7 particles with the Coulomb repulsion 1/r in a periodic 3D cell

7 identical classical particles lie in a periodic cell of volume 7, which is a right prism over a 60° rhombus, with c/a = √(8/3). They and their images interact by v(r) = 1/r, in a uniform neutralizing background. Enclose e₀, the least value of the energy per particle e.

Bounds, including those on the frustration, are rounded outwards (lower ones down, upper ones up). Gaps come from the printed bounds.

The edges are 1.704, 1.704, 2.783, and the wave exp(2πik·x) with indices (n₁ n₂ n₃) has k² = q/69.705, where q = 32n₁² + 32n₂² + 9n₃² − 32n₁n₂. Take Ewald's split v = s + w with s = erfc(√π r)/r, and let a hat denote the Fourier transform. Then e = b + ½ Σ s(r) + ½ Σ m ŵ(k). The first sum is over a particle's partners and images, averaged over particles, and the second over k ≠ 0, with m = |Σ exp(2πik·x)|²/49. The constant is b = [−ŝ(0) − w(0)]/2 = −1.5. Both sums are nonnegative, and a particle's own images give 3.41×10⁻⁵, so e₀ ≥ −1.5000.

A Bravais lattice fits if its reciprocal basis has integer indices with determinant ±7. The best found are:
basis | q | first three r (partners) | ½ Σ s | ½ Σ m ŵ | e, at most
(1 0 2) (0 1 2) (2 1 −1) | 68, 68, 105 | 0.932 (2), 1.133 (4), 1.184 (4) | 0.03522 | 0.03884 | −1.4259
(1 0 1) (1 2 0) (0 1 3) | 41, 96, 113 | 0.9 (2), 0.964 (4), 1.326 (2) | 0.0604 | 0.0925 | −1.3471
(1 0 1) (0 1 2) (1 2 −2) | 41, 68, 132 | 0.757 (2), 1.023 (2), 1.184 (2) | 0.091 | 0.105 | −1.304
(1 0 0) (0 1 3) (1 2 −1) | 32, 113, 105 | 0.832 (4), 1.052 (2), 1.288 (2) | 0.09845 | 0.16959 | −1.231
None of 304 numerical descents beats the first.

Following Delsarte and Yudin, move a function g(x) = Σ g_k cos(2πk·x)/7 from the first sum to the second. Both stay nonnegative if g lies below s summed over images and g_k ≥ −ŵ(k), and the bound rises by [g₀ − g(0)]/2. Linear programs find g, and Taylor bounds on boxes prove the inequality. Gaps are relative to the 0.0741 between b and the upper bound. Unused waves have g_k = 0, so their ½ Σ m ŵ is dropped, which is listed for the best trial on the same scale. The relaxed (dual) optimum can give an unused wave an impossible m ≤ −0.002, and the first with k² < 5.5 is named.
q up to | waves | lower bound | gap | dropped | violated | seconds
9 | 2 | −1.4876 | 83% | 52% | m(1 1 0) = −0.29 | 0.3
41 | 22 | −1.4721 | 62% | 52% | m(0 0 3) = −0.30 | 0.3
81 | 36 | −1.4485 | 30% | 11% | m(2 2 0) = −0.14 | 0.2
164 | 110 | −1.4362 | 14% | under 0.1% | m(1 1 4) = −0.034 | 0.3
240 | 196 | −1.4347 | 12% | under 0.1% | – | 0.4
324 | 312 | −1.4347 | 12% | under 0.1% | – | 0.2
So −1.4347 ≤ e₀ ≤ −1.4259.

Some waves of the best certificate, with m averaged over those related by symmetry (uncertified; 0 means zero within the solvers' tolerance):
indices | number | q | k | ŵ | ŵ + g_k | m, relaxed | m, trial
(0 0 1) | 2 | 9 | 0.359 | 1.64 | 1.64 | 0 | 0
(1 1 0) | 6 | 32 | 0.678 | 0.164 | 0.136 | 0 | 0
(0 0 2) | 2 | 36 | 0.719 | 0.122 | 0.0974 | 0 | 0
(1 1 1) | 12 | 41 | 0.767 | 0.0853 | 0.0587 | 0 | 0
(1 1 2) | 12 | 68 | 0.988 | 0.0152 | 0 | 0.26 | 0.33
(0 0 3) | 2 | 81 | 1.078 | 0.00712 | 0 | 0.071 | 0
(2 1 0) | 6 | 96 | 1.174 | 0.00305 | 0 | 0.64 | 0.33
(2 1 1) | 12 | 105 | 1.227 | 0.00186 | 0 | 0.23 | 0.33
(1 1 3) | 12 | 113 | 1.273 | 0.00121 | 0 | 0.30 | 0.17
(1 1 4) | 12 | 176 | 1.589 | 4.53×10⁻⁵ | 0.0013 | 0 | 0.17
Over all waves, and from unrounded values, the trial's ½ Σ (ŵ + g_k) m is 16% of the gap, with 15% from (1 1 4), and its pairs' s − g is the rest.

The infinite bcc crystal has e = −1.4442. This cell provably frustrates it, by between 0.0095 and 0.019 per particle.